Two-dimensional BeB⁸⁺ at a bond length of 0.2: a lower bound from the local energy, built term by term

An electron moves in the xz plane around two fixed nuclei on the z axis: A, of charge 5, at z = −0.1, and B, of charge 4, at z = 0.1. The boron nucleus is A, not B. The electron's distances are a from A and b from B. E is the ground-state energy. In atomic units, without the constant Coulomb energy between A and B,
  H = −∇²/2 + V, with V = −5/a − 4/b.
A large variational calculation gives E ≈ −77.1886 (computed), and the continuum starts at 0. The task is to prove a lower bound without a basis set.

The configurations are |a − b| ≤ 0.2 ≤ a + b. Let c = (a² + b² − 0.04)/(2ab), the cosine of the angle between the directions to A and B. The lowest state is unique and has no nodes, so it is a function of a and b. With Δ = ∇²,
  |∇a|² = 1, |∇b|² = 1, ∇a·∇b = c, Δa = 1/a, Δb = 1/b.

The local energy of φ = exp(−S) is
  W = Hφ/φ = V + ΔS/2 − |∇S|²/2.
For any state ψ of this form, integration by parts gives ⟨ψ|H − W|ψ⟩ = ∫|∇ψ − ψ∇φ/φ|²/2 ≥ 0, so E ≥ inf W (Barta's inequality). Here S must be finite inside the region. It may have cusps, but no kink across a line, which would add a delta function to W. W is concave in the coefficients of S, so optimizing them is a convex problem with one constraint for each configuration, and only a few constraints are active. Adding a multiple of f to S changes W at the rate Δf/2 − ∇S·∇f. It can raise the best bound by at most its coefficient times the sum of these rates, weighted by the active constraints' Lagrange multipliers. Limits are for ε → 0⁺. Where W diverges, the constraint is that its leading coefficient is not negative, and the rates are those of that coefficient. The rates use the printed coefficients. Multipliers and optimized values are only computed. The multipliers add up to 1, apart from those where W diverges, and negligible ones are left out. “Proved” means that W ≥ the bound, with its denominators cleared, was verified rigorously for all configurations by Bernstein subdivision. Proved bounds are rounded down, and the gaps and their percentages come from the bounds and E as printed.

Start with S = αa + βb, for which
  W = (α − 10)/(2a) + (β − 8)/(2b) − α²/2 − β²/2 − αβc.
With β = 8 and α = 10, E ≥ −162 is proved, which leaves a gap of 85 to the computed E.
At the optimum, the active constraints are:
  (1) a = 0.1, b = 0.3 (on the axis, on the side of A): W = −α²/2 − αβ − β²/2 + 5α + 5β/3 − 190/3, multiplier 1
  (2) a = 0.2 + ε, b = ε (at B): εW → β/2 − 4, multiplier 33
  (3) a = ε, b = 0.2 + ε (at A): εW → α/2 − 5, multiplier 26
Constraint (1) lies on a = b − 0.2, where
  W = (β − 8)/(2b) − (α + β)²/2 + 5(α − 10)/(2(5b − 1)).

Each new term comes from a scan of simple ones, with constants sized from the variational wave function. Every candidate in turn is added, with all the coefficients roughly optimized, and one is picked by how much of the gap it closes, with a penalty for a long Δf. The other candidates shown are sampled afterwards, favouring those that gain, but leaving out any that beat it or nearly tie. Pairs of the candidates shown are tried too, though some may be skipped. A pair is kept only if it looks clearly better than those tried that include the term picked and have no tiny coefficient. The search also tries dropping a term that it added earlier, or changing any constant in it. These tries are reported only when they are adopted.

Round 1. About 50 candidates are tried for a term γf, including these:
  f = (a − b)²/(0.05 + (a − b)²), Δf = 8(1 + 10a − 10b)(1 − 10a + 10b)(1 − 10a² + 20ab − 10b²)/(5ab(1 + 20a² − 40ab + 20b²)³).
  f = ln(0.05 + a²), Δf = 80/(1 + 20a²)².
  f = ln(0.7 + a − b), Δf = 1/(a(0.7 + a − b)) − 1/(b(0.7 + a − b)) + 2(c − 1)/(0.7 + a − b)².
  f = ln(1.2 − a + b), Δf = −1/(a(1.2 − a + b)) + 1/(b(1.2 − a + b)) + 2(c − 1)/(1.2 − a + b)².
  f = ln(0.1 + a), Δf = 1/(a(0.1 + a)) − 1/(0.1 + a)².
  f = ln(a + b), Δf = 1/(25ab(a + b)²).
One more from the sample is left out, because its weighted sum of rates is unreliable.
With all the coefficients optimized again:
  f | rates at (1), (2), (3) | weighted sum | best γ | bound
  (a − b)²/(0.05 + (a − b)²) | −8.2, −1.2, −1.2 | −79 | −0.93 | −100
  ln(0.05 + a²) | −32, 0, 0 | −32 | no gain (meaning under about 1% of what is left to gain)
  ln(0.7 + a − b) | 6.7, −0.56, 1 | 14 | 7.0 | −92
  ln(1.2 − a + b) | −2.4, 0.5, −0.36 | 4.7 | 24 | −81
  ln(0.1 + a) | −78, 0, 5 | 52 | no gain
  ln(a + b) | −86, 2.5, 2.5 | 62 | no gain
Keep ln(1.2 − a + b), so that S = αa + βb + γ ln(1.2 − a + b).
With γ = 24, β = −15.6 and α = 27.4, E ≥ −81.6 is proved, which leaves a gap of 4.4.
At the optimum, the active constraints are:
  (1) a = 0.043, b = 0.205 (on the side of A): multiplier 0.71
  (2) a = 0.206, b = 0.04 (on the side of B): multiplier 0.29

Round 2. About 45 candidates are tried for a term δf, including these:
  f = (a − b)⁶, Δf = 6(a − b)⁵/a − 6(a − b)⁵/b + 60(1 − c)(a − b)⁴.
  f = ln(0.1 + a + b), Δf = 1/(a(0.1 + a + b)) + 1/(b(0.1 + a + b)) − 2(1 + c)/(0.1 + a + b)².
  f = ln(a² + b²), Δf = 4/(25(a² + b²)²).
  f = (a − b)⁴, Δf = 4(a − b)³/a − 4(a − b)³/b + 24(1 − c)(a − b)².
  f = a/(a + b), Δf = −(a − b)/(25ab(a + b)³).
With all the coefficients optimized again:
  f | rates at (1), (2) | weighted sum | best δ | bound
  (a − b)⁶ | 0.014, 0.012 | 0.013 | 180 | −79.7
  ln(0.1 + a + b) | −11, −9.7 | −11 | −0.12 | −80.3
  ln(a² + b²) | −17, −31 | −21 | −0.084 | −80.0
  (a − b)⁴ | 0.19, 0.11 | 0.17 | 17 | −79.2
  a/(a + b) | −7.1, −1.7 | −5.5 | no gain
Keep (a − b)⁴, so that S = αa + βb + γ ln(1.2 − a + b) + δ(a − b)⁴.
With δ = 17, γ = 27.6, β = −18.8 and α = 30.37, E ≥ −79.3 is proved, which leaves a gap of 2.1.
At the optimum, the active constraints are:
  (1) a = 0.073, b = 0.175 (on the side of A): multiplier 0.53
  (2) a = 0.206, b = 0.042 (on the side of B): multiplier 0.27
  (3) a = 0.024, b = 0.224 (on the axis, on the side of A): multiplier 0.2

Round 3. About 45 candidates are tried for a term ηf, including these:
  f = ln(0.1 + a + b).
  f = (a − b)⁵, Δf = 5(a − b)⁴/a − 5(a − b)⁴/b + 40(1 − c)(a − b)³.
  f = ln(0.05 + ab), Δf = −4(1 − 50a² − 50b²)/(5ab(1 + 20ab)²).
  f = ln(0.05 + a²).
With all the coefficients optimized again:
  f | rates at (1), (2), (3) | weighted sum | best η | bound
  ln(0.1 + a + b) | −7.0, −10, −17 | −9.8 | −0.12 | −78.10
  (a − b)⁵ | −0.027, 0.042, 0.15 | 0.027 | 8.0 | −79.11
  ln(0.05 + ab) | −9.6, 6.5, 41 | 4.9 | 0.13 | −78.77
  ln(0.05 + a²) | 9.7, −14, 28 | 7.0 | 0.027 | −79.13
Keep ln(0.1 + a + b), so that S = αa + βb + γ ln(1.2 − a + b) + δ(a − b)⁴ + η ln(0.1 + a + b).
With η = −0.12, δ = 16, γ = 27.1, β = −18.034 and α = 30.27, E ≥ −78.13 is proved, which leaves a gap of 0.94.
At the optimum, the active constraints are:
  (1) a = 0.106, b = 0.208 (on the side of A): multiplier 0.62
  (2) a = 0.06, b = 0.26 (on the axis, on the side of A): multiplier 0.17
  (3) a = 0.05, b = 0.15 (between A and B, on the side of A): multiplier 0.11
  (4) a = 0.1815, b = 0.0185 (between A and B, on the side of B): multiplier 0.1
  (5) a = ε, b = 0.2 + ε (at A): εW → α/2 − 5γ/14 − 2δ/125 + 5η/3 − 5, multiplier 5.4
Constraint (3) lies on a = 0.1 + 0.5ℓ, b = 0.1 − 0.5ℓ for some ℓ, where
  W = 24δℓ² + 5(3α + 10η − 30)/(3(1 + 5ℓ)) + 20δℓ³/(1 + 5ℓ) − 25γ/((1 + 5ℓ)(6 − 5ℓ)) + 5(3β + 10η − 24)/(3(1 − 5ℓ)) − 20δℓ³/(1 − 5ℓ) + 25γ/((1 − 5ℓ)(6 − 5ℓ)) − 50γ/(6 − 5ℓ)² − (α − β + 8δℓ³ − 10γ/(6 − 5ℓ))²/2.

Round 4. About 40 candidates are tried for a term ζf, including these:
  f = (a − b)²/(1/200 + (a − b)²), Δf = 16(1 − 650a² + 1300ab − 650b² + 10000a⁴ − 40000a³b + 60000a²b² − 40000ab³ + 10000b⁴)/(ab(1 + 200a² − 400ab + 200b²)³).
  f = (a − b)²/(0.05 + (a − b)²).
  f = a²/(0.3 + a), Δf = 4/(0.3 + a) − 5a/(0.3 + a)² + 2a²/(0.3 + a)³.
  f = a²/(0.05 + a), Δf = 4/(0.05 + a) − 5a/(0.05 + a)² + 2a²/(0.05 + a)³.
  f = b²/(0.03 + b²), Δf = 4/(0.03 + b²) − 12b²/(0.03 + b²)² + 8b⁴/(0.03 + b²)³.
  f = ln(0.3 − a + b), Δf = −1/(a(0.3 − a + b)) + 1/(b(0.3 − a + b)) + 2(c − 1)/(0.3 − a + b)².
With all the coefficients optimized again:
  f | rates at (1), (2), (3), (4), (5) | weighted sum | best ζ | bound
  (a − b)²/(1/200 + (a − b)²) | −39, −6.3, −120, −76, −0.49 | −49 | −0.0028 | −77.98
  (a − b)²/(0.05 + (a − b)²) | 12, −16, 36, −62, −1.2 | −4 | −0.076 | −77.78
  a²/(0.3 + a) | −1.0, 0.91, 3.0, 4.6, 0 | 0.32 | no gain
  a²/(0.05 + a) | −4.0, −0.76, 5.1, 6.1, 0 | −1.4 | no gain
  b²/(0.03 + b²) | −15, −22, 24, 60, 0 | −4.4 | no gain
  ln(0.3 − a + b) | 1.0, −13, 3.3, 21, −1 | −4.5 | −0.021 | −78.06
Keep (a − b)²/(0.05 + (a − b)²), so that S = αa + βb + γ ln(1.2 − a + b) + δ(a − b)⁴ + η ln(0.1 + a + b) + ζ(a − b)²/(0.05 + (a − b)²).
With ζ = −0.08, η = −0.12, δ = 6.8, γ = 23.62, β = −15.09 and α = 27.292, E ≥ −77.8 is proved, which leaves a gap of 0.61.

In all, S = 27.292a − 15.09b + 23.62 ln(1.2 − a + b) + 6.8(a − b)⁴ − 0.12 ln(0.1 + a + b) − 0.08(a − b)²/(0.05 + (a − b)²)
gives E ≥ −77.8. The gap is 0.72% of the first one, and 0.79% of the binding energy. Optimized, all the terms give −77.78, and leaving out one that was added earlier would give:
  without ln(1.2 − a + b): −82.3
  without (a − b)⁴: −78.15
  without ln(0.1 + a + b): −78.91